A separable force with a repulsive part

(a) An s wave u(r), with u(0) = 0, has the energy ∫u′² − g(∫Au)² + h(∫Bu)², where A = e^(−r) − e^(−2r), B = e^(−2r), g = 60 and h = 12. Enclose its lowest energy E₀.
(b) As in (a), with h = 48.
(c) As in (a), with h = 100.

Bounds are rounded outwards (lower ones down, upper ones up), and the test's values are rounded towards 1. Gaps and percentages come from the rounded numbers as printed.

(a) Dropping both positive terms, E₀ ≥ −g∫A² = −60(1/2 − 1/3 − 1/3 + 1/4) = −5. To keep the kinetic energy, let [·, ·] be the form of the inverse of κ² − d²/dr², so that [e^(−ar), e^(−br)] = 1/((a + b)(a + κ)(b + κ)). By Cauchy–Schwarz, E₀ ≥ −κ² exactly when g([A, A] − [A, B]²/(1/h + [B, B])) ≤ 1.

Without the repulsion, κ = 2 passes, as g[A, A] = 60(1/18 − 1/36 − 1/36 + 1/64) = 15/16 ≤ 1. So E₀ ≥ −4.

At κ = 9/5, [A, A] = 25/392 − 25/798 − 25/798 + 25/1444 = 7825/424536, [A, B] = 25/798 − 25/1444 = 425/30324 and [B, B] = 25/1444. The test gives 60(7825/424536 − (425/30324)²/(109/1083)) ≤ 0.989, so E₀ ≥ −81/25.

At κ = 5/3, [A, A] = 9/128 − 3/88 − 3/88 + 9/484 = 321/15488, [A, B] = 3/88 − 9/484 = 15/968 and [B, B] = 9/484. The test gives 60(321/15488 − (15/968)²/(37/363)) ≥ 1.1, so E₀ < −25/9.

So −3.24 ≤ E₀ ≤ −2.77, a gap of 15% of the binding energy. Numerically (uncertified) E₀ ≈ −3.189. On the same scale the lower bounds −5.00, −4.00 and −3.24 miss it by 57%, 25% and 1.6%, and the upper by 13%.

(b) Dropping both positive terms, E₀ ≥ −g∫A² = −60(1/2 − 1/3 − 1/3 + 1/4) = −5.

Without the repulsion, κ = 2 passes, as g[A, A] = 60(1/18 − 1/36 − 1/36 + 1/64) = 15/16 ≤ 1. So E₀ ≥ −4.

At κ = 3/2, [A, A] = 2/25 − 4/105 − 4/105 + 1/49 = 89/3675, [A, B] = 4/105 − 1/49 = 13/735 and [B, B] = 1/49. The test gives 60(89/3675 − (13/735)²/(97/2352)) ≤ 0.998, so E₀ ≥ −9/4.

At κ = 7/5, [A, A] = 25/288 − 25/612 − 25/612 + 25/1156 = 2225/83232, [A, B] = 25/612 − 25/1156 = 50/2601 and [B, B] = 25/1156. The test gives 60(2225/83232 − (50/2601)²/(589/13872)) ≥ 1.081, so E₀ < −49/25.

So −2.250 ≤ E₀ ≤ −1.960, a gap of 13% of the binding energy. Numerically (uncertified) E₀ ≈ −2.2422. On the same scale the lower bounds −5.000, −4.000 and −2.250 miss it by 123%, 78% and 0.35%, and the upper by 13%.

(c) Dropping both positive terms, E₀ ≥ −g∫A² = −60(1/2 − 1/3 − 1/3 + 1/4) = −5.

Without the repulsion, κ = 2 passes, as g[A, A] = 60(1/18 − 1/36 − 1/36 + 1/64) = 15/16 ≤ 1. So E₀ ≥ −4.

At κ = 4/3, [A, A] = 9/98 − 3/70 − 3/70 + 9/400 = 561/19600, [A, B] = 3/70 − 9/400 = 57/2800 and [B, B] = 9/400. The test gives 60(561/19600 − (57/2800)²/(13/400)) ≤ 0.953, so E₀ ≥ −16/9.

At κ = 5/4, [A, A] = 8/81 − 16/351 − 16/351 + 4/169 = 428/13689, [A, B] = 16/351 − 4/169 = 100/4563 and [B, B] = 4/169. The test gives 60(428/13689 − (100/4563)²/(569/16900)) ≥ 1.02, so E₀ < −25/16.

So −1.778 ≤ E₀ ≤ −1.562, a gap of 13% of the binding energy. Numerically (uncertified) E₀ ≈ −1.6225. On the same scale the lower bounds −5.000, −4.000 and −1.778 miss it by 208%, 147% and 9.6%, and the upper by 3.7%.